Charge transfer with three strictly correlated electrons on 8 sites of a kagome lattice

A finite lattice model has three electrons, at most one per site. Along two unit vectors at 60°, the sites are A (2,0), B (1,1), C (3,1), D (1,2), E (2,2), F (1,3), G (0,4), H (1,4):

   A
  B   C
   D E
    F
   G H

The Coulomb pair energy 36/r is rounded to w = 36, 21, 18, 14, 12, 10, 10 at squared distances r² = 1, 3, 4, 7, 9, 12, 13. For 0 ≤ x ≤ 0.8 the mean occupations are ρ = A x, B 0.2, C 0.1 + x, D 0.4, E 0.3, F 0.8 − x, G 0.8 − x, H 0.4. A plan is a mixture of configurations (lists of occupied sites) with these means, and V(x) is the least mean repulsion of any plan.

The pair energies are
   B  C  D  E  F  G  H
A 36 21 21 18 14 10 10
B    18 36 21 18 14 12
C       21 36 18 12 14
D          36 36 21 18
E             36 18 21
F                36 36
G                   36

Lower bounds. For a potential u on the sites, let c be the least of repulsion minus summed u over the 56 configurations. Averaging over a plan gives V(x) ≥ c + Σ u_i ρ_i(x), a line of slope u_A + u_C − u_F − u_G. Each u below is optimal at the stated x, and a configuration that attains c is in brackets.
1. At x = 0, u = (0, 8, 6, 32, 30, 47, 32, 30) has c = 60 − 79 = −19 (AFG) and Σuρ = 99.2 − 73x, so V ≥ 80.2 − 73x.
2. At x = 0.8, u = (13, 12, 29, 21, 33, 11, 0, 3) has c = 63 − 63 = 0 (ACD) and Σuρ = 33.6 + 31x, so V ≥ 33.6 + 31x.
3. Lines 1 and 2 cross at x ≈ 0.45, where u = (0, 6, 4, 27, 24, 38, 16, 16) has c = 71 − 65 = 6 (ADF) and Σuρ = 69.2 − 50x, so V ≥ 75.2 − 50x.
4. Lines 1 and 3 cross at x ≈ 0.22, where u = (0, 6, 6, 29, 28, 42, 20, 20) has c = 68 − 70 = −2 (AEF) and Σuρ = 79.4 − 56x, so V ≥ 77.4 − 56x.
5. Lines 2 and 3 cross at x ≈ 0.51, where u = (13, 14, 17, 23, 23, 13, 0, 3) has c = 63 − 53 = 10 (ACD) and Σuρ = 32.2 + 17x, so V ≥ 42.2 + 17x.
6. Lines 1 and 4 cross at x ≈ 0.16, where u = (0, 6, 6, 30, 28, 43, 28, 28) has c = 60 − 71 = −11 (AFG) and Σuρ = 90.2 − 65x, so V ≥ 79.2 − 65x.
7. Lines 3 and 4 cross at x ≈ 0.37, where u = (0, 7, 6, 28, 26, 40, 19, 18) has c = 46 − 45 = 1 (AEG) and Σuρ = 75.4 − 53x, so V ≥ 76.4 − 53x.
8. Lines 3 and 5 cross at x ≈ 0.49, where u = (0, 1, 4, 22, 19, 33, 11, 11) has c = 53 − 37 = 16 (ACF) and Σuρ = 54.7 − 40x, so V ≥ 70.7 − 40x.
9. Lines 2 and 5 cross at x ≈ 0.61, where u = (13, 14, 28, 23, 34, 13, 0, 3) has c = 63 − 64 = −1 (ACD) and Σuρ = 36.6 + 28x, so V ≥ 35.6 + 28x.
10. Lines 1 and 6 cross at x ≈ 0.13, where u = (0, 6, 6, 30, 30, 45, 30, 30) has c = 60 − 75 = −15 (AFG) and Σuρ = 94.8 − 69x, so V ≥ 79.8 − 69x.
11. Lines 4 and 7 cross at x ≈ 0.33, where u = (0, 7, 6, 29, 27, 41, 20, 19) has c = 46 − 47 = −1 (AEG) and Σuρ = 78.1 − 55x, so V ≥ 77.1 − 55x.
12. Lines 2 and 9 cross at x ≈ 0.67, where u = (13, 13, 29, 22, 34, 12, 0, 3) has c = 63 − 64 = −1 (ACD) and Σuρ = 35.3 + 30x, so V ≥ 34.3 + 30x.

Upper bounds. At both ends, and wherever the highest line changes, a plan attains it:
x = 0: 0.3 EFG + 0.2 BFG + 0.2 DFH + 0.2 DGH + 0.1 CFG costs 0.3·90 + 0.2·68 + 0.2·90 + 0.2·75 + 0.1·66 = 80.2.
Lines 1 and 10, x = 0.4/4 = 0.1: 0.2 BFH + 0.2 CFG + 0.2 DEG + 0.1 AFG + 0.1 DFH + 0.1 DGH + 0.1 EFG costs 0.2·66 + 0.2·66 + 0.2·75 + 0.1·60 + 0.1·90 + 0.1·75 + 0.1·90 = 72.9.
Lines 10 and 6, x = 0.6/4 = 0.15: 0.3 DEG + 0.25 CFG + 0.2 BFH + 0.1 AFH + 0.05 AFG + 0.05 DFH + 0.05 DGH costs 0.3·75 + 0.25·66 + 0.2·66 + 0.1·60 + 0.05·60 + 0.05·90 + 0.05·75 = 69.45.
Lines 6 and 4, x = 1.8/9 = 0.2: 0.3 DEG + 0.2 BFH + 0.2 CFG + 0.1 AFG + 0.1 AFH + 0.1 CDH costs 0.3·75 + 0.2·66 + 0.2·66 + 0.1·60 + 0.1·60 + 0.1·53 = 66.2.
Lines 4 and 11, x = 0.3: 0.2 AEG + 0.2 BFH + 0.2 CDH + 0.1 AFG + 0.1 CDF + 0.1 CFG + 0.1 DEG costs 0.2·46 + 0.2·66 + 0.2·53 + 0.1·60 + 0.1·75 + 0.1·66 + 0.1·75 = 60.6.
Lines 11 and 7, x = 0.7/2 = 0.35: 0.3 AEG + 0.2 BFH + 0.2 CDH + 0.15 CDF + 0.05 AFG + 0.05 CDG + 0.05 CFG costs 0.3·46 + 0.2·66 + 0.2·53 + 0.15·75 + 0.05·60 + 0.05·54 + 0.05·66 = 57.85.
Lines 7 and 3, x = 1.2/3 = 0.4: 0.3 AEG + 0.3 CDH + 0.1 AFG + 0.1 BCF + 0.1 BFH + 0.1 CDF costs 0.3·46 + 0.3·53 + 0.1·60 + 0.1·54 + 0.1·66 + 0.1·75 = 55.2.
Lines 3 and 8, x = 4.5/10 = 0.45: 0.35 CDH + 0.3 AEG + 0.2 BCF + 0.05 ADF + 0.05 AFG + 0.05 AFH costs 0.35·53 + 0.3·46 + 0.2·54 + 0.05·71 + 0.05·60 + 0.05·60 = 52.7.
Lines 8 and 5, x = 28.5/57 = 0.5: 0.3 AEG + 0.3 CDH + 0.2 BCF + 0.1 ACF + 0.1 ADH costs 0.3·46 + 0.3·53 + 0.2·54 + 0.1·53 + 0.1·49 = 50.7.
Lines 5 and 9, x = 6.6/11 = 0.6: 0.2 ACD + 0.2 AEG + 0.2 CDH + 0.1 ACF + 0.1 AEH + 0.1 BCF + 0.1 BCH costs 0.2·63 + 0.2·46 + 0.2·53 + 0.1·53 + 0.1·49 + 0.1·54 + 0.1·44 = 52.4.
Lines 9 and 12, x = 1.3/2 = 0.65: 0.25 ACD + 0.15 ACF + 0.15 AEG + 0.15 BCH + 0.15 CDH + 0.1 AEH + 0.05 BCE costs 0.25·63 + 0.15·53 + 0.15·46 + 0.15·44 + 0.15·53 + 0.1·49 + 0.05·75 = 53.8.
Lines 12 and 2, x = 0.7: 0.3 ACD + 0.2 BCH + 0.1 ACE + 0.1 ACF + 0.1 AEG + 0.1 AEH + 0.1 CDH costs 0.3·63 + 0.2·44 + 0.1·75 + 0.1·53 + 0.1·46 + 0.1·49 + 0.1·53 = 55.3.
x = 0.8: 0.4 ACD + 0.2 ACE + 0.2 BCH + 0.1 ACH + 0.1 AEH costs 0.4·63 + 0.2·75 + 0.2·44 + 0.1·45 + 0.1·49 = 58.4.
Mixing neighbouring plans attains it in between, so V is exact throughout. Its greatest sag below its end-to-end chord is 15.88, and relative to that the largest gap was 33% with 2 lines, 8.9% with 3 or 4, 2.7% with 5 to 7, 0.99% with 8, 0.63% with 9 and 0.21% with 10 or 11.

At a kink two potentials are optimal, so their difference stops a combination of counts n from fluctuating:
x | slope | in every optimal plan
0.1 | −73 → −69 | n(ACEH) = 1
0.15 | −69 → −65 | n(ABCD) = 1
0.2 | −65 → −56 | 8n(GH) + n(DF) = 9
0.3 | −56 → −55 | n(B) − n(EFH) = −1
0.35 | −55 → −53 | n(ABC) = 1
0.4 | −53 → −50 | 2n(A) + n(BD) − n(G) = 1, and also n(ABD) = 1
0.45 | −50 → −40 | n(AC) = 1
0.5 | −40 → 17 | 11n(F) + 8n(G) + 7n(H) + 4n(D) + 3n(E) = 11, and also n(DEF) = 1
0.6 | 17 → 28 | n(CE) = 1
0.65 | 28 → 30 | n(C) − n(BDF) = 0
0.7 | 30 → 31 | n(ACGH) = 2
For any bias b between −40 and 17, V(x) − bx is least at x = 0.5.